Density inequalities against level counting for Db

In atomic units and in the continuum, 105 electrons around a fixed charge 105 have H = Σ (pᵢ²/2 − 105/rᵢ) + Σ 1/rᵢⱼ, with 5460 pairs. Bound the lowest energy E.

Final and intermediate bounds are rounded outwards (lower ones down, upper ones up) unless marked ≈, with the constant K rounded down. Gaps come from the printed bounds.

1. No repulsion. The kinetic energy at density ρ is at least K∫ρ^(5/3) (Lieb–Thirring), with K = 2.23 (Frank, Hundertmark, Jex and Nam), and Kρ^(5/3) − Wρ ≥ −cW₊^(5/2) with c = 0.4(0.6/K)^(3/2). Here c ≤ 0.0559. Write 105/r = W + 105/0.43, so that W > 0 only for r < 0.43 and ∫W₊^(5/2) = (5π²/4)·105^(5/2)·√0.43 ≤ 914000. Then E ≥ −0.0559·914000 − 105·105/0.43 ≥ −76740.

2. Screening. By Lieb and Oxford, Σ 1/rᵢⱼ averages at least the Hartree energy D less 1.68∫ρ^(4/3). Since 1.68ρ^(4/3) ≤ 0.05ρ^(5/3) + 0.84²ρ/0.05, that costs 0.84²·105/0.05 ≤ 1482 and leaves K = 2.18, with c ≤ 0.0578. By convexity D ≥ ∫ρu/r − ½∫u′²dr for any u(r) with u(0) = 0.
Take u = 105 − 105(1 − x)² for x = r/0.4 below 1, and u = 105 beyond. Then (105 − u)/r = W, with W = 105(1 − x)²/r inside and W = 0 outside.
½∫u′²dr = (105²·4/3)/0.8 ≤ 18380 and ∫W₊^(5/2) = 4π·(512/693)·105^(5/2)·√0.4 ≤ 663400, so
E ≥ −0.0578·663400 − 18380 − 1482 ≥ −58210.
With u = 105 − 105/(1 + 4r)² the potential left over has rW = 105/(1 + 4r)².
½∫u′²dr = 2·105²·4/5 = 17640 and ∫W₊^(5/2) = (35π²/32)·105^(5/2)/√4 ≤ 609800, so
E ≥ −0.0578·609800 − 17640 − 1482 ≥ −54370.

3. Counting levels instead. Without repulsion the electrons fill the shells −11025/(2n²) as 2, 8, 18, 32, 45, and E ≥ −(11025/2)·(2 + 8/4 + 18/9 + 32/16 + 45/25) = −108045/2 ≥ −54030.

4. A trial state. For this bound, take the filling 1s² 2p⁶ 2s² 3d¹⁰ 3s² 3p⁶ 4f¹⁴ 4s² 4p⁶ 4d¹⁰ 5g¹⁸ 5s² 5p⁶ 5d¹⁰ 5f⁹, which needn't be the atom's own. Average over determinants and drop exchange. By Newton's theorem each pair repels by at most ⟨1/r⟩ of its later member, so each subshell sees a point charge Z* and can be hydrogenic. Within a nodeless one there is a further factor 1 − C(4n, 2n)/16ⁿ, at most 5/8 for 1s, 0.73 for 2p, 0.78 for 3d, 0.81 for 4f and 0.83 for 5g. Some combination of hydrogenic 4f and 5f is orthogonal to the 4f already chosen, and serves as 5f with energy at most −Z*²/50; likewise for 2s, 3s, 3p, 4s, 4p, 4d, 5s, 5p and 5d.
1s²: Z* = 105 − 5/16 = 104.6875, energy −2·104.6875²/2 ≤ −10959
2p⁶: Z* = 105 − 2 − 2.5·0.73 = 101.175, energy −6·101.175²/8 ≤ −7677
2s²: Z* = 105 − 8 − 0.5 = 96.5, energy −2·96.5²/8 ≤ −2328
3d¹⁰: Z* = 105 − 10 − 4.5·0.78 = 91.49, energy −10·91.49²/18 ≤ −4650
3s²: Z* = 105 − 20 − 0.5 = 84.5, energy −2·84.5²/18 ≤ −793
3p⁶: Z* = 105 − 22 − 2.5 = 80.5, energy −6·80.5²/18 ≤ −2160
4f¹⁴: Z* = 105 − 28 − 6.5·0.81 = 71.735, energy −14·71.735²/32 ≤ −2251
4s²: Z* = 105 − 42 − 0.5 = 62.5, energy −2·62.5²/32 ≤ −244
4p⁶: Z* = 105 − 44 − 2.5 = 58.5, energy −6·58.5²/32 ≤ −641
4d¹⁰: Z* = 105 − 50 − 4.5 = 50.5, energy −10·50.5²/32 ≤ −796
5g¹⁸: Z* = 105 − 60 − 8.5·0.83 = 37.945, energy −18·37.945²/50 ≤ −518
5s²: Z* = 105 − 78 − 0.5 = 26.5, energy −2·26.5²/50 ≤ −28
5p⁶: Z* = 105 − 80 − 2.5 = 22.5, energy −6·22.5²/50 ≤ −60
5d¹⁰: Z* = 105 − 86 − 4.5 = 14.5, energy −10·14.5²/50 ≤ −42
5f⁹: Z* = 105 − 96 − 4 = 5, energy −9·5²/50 = −4.5
The sum is −33151.5, and rounding up, E ≤ −33150.

Result: −54030 ≤ E ≤ −33150. Relative to the trial state's total binding, 33150, the gaps are 131% (Lieb–Thirring), 75.6% (quadratic screening), 64.0% (algebraic screening) and 63.0% (bare shells). A numerical mean field gives −35130 (uncertified), 18900 above the lower bound and 1980 below the upper. Steps 1 and 3 bound the same operator, and step 1 is 22710 lower. With its radius retuned it scales as 1/K, so the semiclassical K = 2.871 would give −76740·2.23/2.871 ≈ −59600. Screening wins back 22370, which is less than that loss of 22710.